A strict-correlation bound on the ground state of three electrons hopping on 5 sites of a kagome lattice

A finite lattice model has three spin-½ electrons, at most two per site. Along two unit vectors at 60°, the sites are A (0,0), B (1,0), C (2,0), D (3,0), E (2,1):

  A B C D
       E

The Coulomb pair energy 36/r is rounded to w = 36, 21, 18, 14, 12 at squared distances r² = 1, 3, 4, 7, 9. A pair on one site has w = 110. A uniform field, adding 2 per unit of the first coordinate, gives the rounded site energies v = A 0, B 2, C 4, D 6, E 4. With n_i counting the particles on site i, the Hamiltonian is Ĥ = T + Σ v_i n_i + W, where W is the total repulsion and T hops with amplitude −t = −5 along the bonds AB, BC, CD, CE, DE. E₀ is its lowest eigenvalue.

Bounds are rounded outwards (lower ones down, upper ones up). Gaps come from the printed numbers.

The pair energies are
    A   B   C   D   E
A 110  36  18  12  14
B     110  36  18  21
C         110  36  36
D             110  36
E                 110

Upper bounds. Without hopping, the best configuration (list of occupied sites) is ADE, with repulsion 12 + 14 + 36 = 62 and site energy 10, so E₀ ≤ 72. A trial vector from diagonalizing 50 states of least |S_z| gives E₀ ≤ 59.37, with ⟨n⟩ = A 0.96, B 0.20, C 0.52, D 0.67, E 0.64 (rounding makes them total 2.99). Gaps are relative to the 12.63 that hopping gains.

Lower bounds. For any potential u, Ĥ = (T + Σ (v_i + u_i) n_i) + (W − Σ u_i n_i). The first part describes free fermions, and is at least the sum of its lowest filled levels, which are rounded down here. The second is classical, and is at least its minimum over the 30 configurations.
1. Take u = 0. The filled levels sum to −2·7.26 − 3.16 = −17.68. The classical minimum is 62, at ADE. So E₀ ≥ 44.32 (gap 119%).
2. Take u = −v, which leaves bare hopping. The filled levels sum to −2·11.08 − 5.00 = −27.16. The classical minimum is 62 + 10 = 72, at ADE. So E₀ ≥ 44.84 (gap 115%).
3. Take the mean field of the trial occupations, Σ_{j≠i} w_ij ⟨n_j⟩ + 55⟨n_i⟩, rounded and shifted: u = (0, 4, 14, 8, 10). The filled levels sum to −2·3.23 + 4.23 = −2.23. The classical minimum is 66 − 22 = 44, at ACD (tied with ACE and ADE). So E₀ ≥ 41.77 (gap 139%).
4. Maximize over u, which is Kohn–Sham theory with the strictly correlated functional, and round: u = (0, 6, 6, 0, 2). The filled levels sum to −2·4.08 − 1.80 = −9.96. The classical minimum is 66 − 6 = 60, at ABD (tied with ACD, ACE and ADE). So E₀ ≥ 50.04 (gap 74%).

Before u is rounded, mixtures of the free ground states and of the classical minima share one density, A 1.00, B 0.37, C 0.48, D 0.57, E 0.57 (uncertified; rounding makes them total 2.99). The determinant of the filled levels is itself a trial state, with energy at most 85.1, which is worse than not hopping at all. The gap of 9.33 has two sources: the trial vector lies 6.78 above step 4's sum of levels and 2.55 above its classical minimum. Eight of the vector's likeliest configurations are
configuration | repulsion W | Σu | W − Σu above its minimum | probability
ADE | 12 + 14 + 36 = 62 | 2 | 0 | 0.293
ACD | 18 + 12 + 36 = 66 | 6 | 0 | 0.247
ACE | 18 + 14 + 36 = 68 | 8 | 0 | 0.236
ABD | 36 + 12 + 18 = 66 | 6 | 0 | 0.089
ABE | 36 + 14 + 21 = 71 | 8 | 3 | 0.065
BDE | 18 + 21 + 36 = 75 | 8 | 7 | 0.021
ABC | 36 + 18 + 36 = 90 | 12 | 18 | 0.0087
BCD | 36 + 18 + 36 = 90 | 12 | 18 | 0.0087

Changing the hopping, with u optimized anew and each gap relative to that hopping's gain:
t | E₀ ≥, with u = 0 | E₀ ≥, best u | E₀ ≤ | gap
1 | 62.8 | 68.86 | 71.24 | 313%
2 | 59.2 | 64.51 | 69.01 | 151%
5 | 44.3 | 50.04 | 59.37 | 74%
8 | 28.3 | 35.22 | 47.87 | 52%
20 | −36.6 | −26.58 | −6.81 | 25%
80 | −362.2 | −348.37 | −321.79 | 6.7%